Three electrons in a triple well, in one dimension

Three electrons (ħ = m = 1) move in the continuum on the whole line, in the potential v(x) = −6.5/cosh²((x + 2)/0.75) − 7/cosh²(x/0.75) − 6/cosh²((x − 2)/0.75). They have the softened Coulomb repulsion w(r) = 0.5/√(r² + 0.0625). E is the lowest doublet, and E′ the lowest quartet.

Bounds, including those on v, orbital energies and Onsager's cost, are rounded outwards (lower ones down, upper ones up). Gaps come from the printed numbers.

Cutting the line at ±5 with Neumann conditions can only lower E, and v ≥ −0.009 outside. With one, two or three electrons out there, their repulsion dropped and the rest bounded as below, the energy is at least −9.952 − 0.009 = −9.961, −5.364 − 2 × 0.009 = −5.382 or −3 × 0.009 = −0.027. So a lower bound for |x| < 5 holds on the whole line, up to −9.961.

Inside the cuts, orbitals 1 to 4 have energies of at least −5.364, −4.721, −4.326, −2.533. Dropping w gives E ≥ −2 × 5.364 − 4.721 = −15.449.

Onsager: w is positive definite, so the three electrons with countercharges 0.7, 1 and 0.4 at −2, 0 and 2 have energy ≥ 0, self-terms included. In place of their repulsion, v gains 0.7w(|x + 2|) + w(|x|) + 0.4w(|x − 2|), at a cost of ½(3 + 0.7² + 1² + 0.4²)w(0) + 1.1w(2) + 0.28w(4) ≤ 4.958. The new levels inside the cuts give E ≥ −2 × 3.864 − 3.514 − 4.958 = −16.200, worse than dropping w.

A preliminary trial state gives E ≤ −13.96. Bazley's inequality w ≥ P[P(w + c)⁻¹P]⁻¹P − c holds for any projection P and shift c > 0. If P keeps the orbital products with energy under the cutoff −13.96 + 3c, all others stay at or above −13.96, and a finite matrix gives the bound. Projected singly, the pairs in the orbitals (1,1,2), even or odd under exchange, would trade means for harmonic means:
pair | number | ⟨w⟩ | 1/⟨1/(w + 0.05)⟩ − 0.05
(1,1) even | 1 | 1.025 | 0.709
(1,2) odd | 1.5 | 0.374 − 0.092 ≈ 0.282 | 0.254
(1,2) even | 0.5 | 0.374 + 0.092 ≈ 0.466 | 0.309
First order is about −15.449 + 1.025 + 1.5 × 0.282 + 0.5 × 0.466 ≈ −13.768. The cutoff −13.81 keeps six doublets and gives −14.113. The best trial state's main configurations in the first eight orbitals have these uncertified weights.
orbitals | energy | in that matrix's lowest state | in the best trial state
(1,1,2) | −2 × 5.364 − 4.721 = −15.449 | 0.8281 | 0.6436
(1,2,3) | −5.364 − 4.721 − 4.326 = −14.411 | 0.1416 | 0.2848
(1,1,3) | −2 × 5.364 − 4.326 = −15.054 | 0.0243 | 0.0540
(1,2,2) | −5.364 − 2 × 4.721 = −14.806 | 0.0053 | 0.0039
(2,2,3) | −2 × 4.721 − 4.326 = −13.768 | left out | 0.0038
(2,3,3) | −4.721 − 2 × 4.326 = −13.373 | left out | 0.0033
(1,1,4) | −2 × 5.364 − 2.533 = −13.261 | left out | 0.0027
all others | – | 0.0007 | 0.0039

Rayleigh–Ritz with walls at ±5 gives upper bounds, and gaps are relative to w's effect, 1.49.
c | cutoff | Neumann states | lower | upper | gap | time
0.05 | −13.81 | 6 | −14.12 | −13.93 | 13% | 20 ms
0.7 | −11.86 | 15 | −14.019 | −13.952 | 4.5% | 20 ms
1.5 | −9.46 | 50 | −13.986 | −13.958 | 1.9% | 30 ms
3 | −4.96 | 188 | −13.9714 | −13.9619 | 0.64% | 50 ms
7 | 7.04 | 1131 | −13.9655 | −13.9637 | 0.12% | 0.55 s
So −13.9655 ≤ E ≤ −13.9637. The trial state has ⟨Σw⟩ ≈ 1.13 and largest natural occupations 1.883, 0.996, 0.118, 0.002, with 0.99, 1.41 and 0.60 electrons nearest to x = −2, 0 and 2.

The same method encloses the other state.
state | bound without w (inside the cuts) | main orbitals and weight | lower | upper | minus E
lowest quartet | −14.411 | (1,2,3), over 99% | −13.704675 | −13.704638 | [0.259025, 0.260862]

Other repulsions give:
w | E | E′ − E
0.05/√(r² + 0.0625) | [−15.28151, −15.28137] | [0.94214, 0.94230]
0.125/√(r² + 0.0625) | [−15.03556, −15.03486] | [0.80244, 0.80316]
0.25/√(r² + 0.0625) | [−14.6417, −14.6394] | [0.58400, 0.58634]
0.75/√(r² + 0.0625) | [−13.4892, −13.4871] | [0.12909, 0.13134]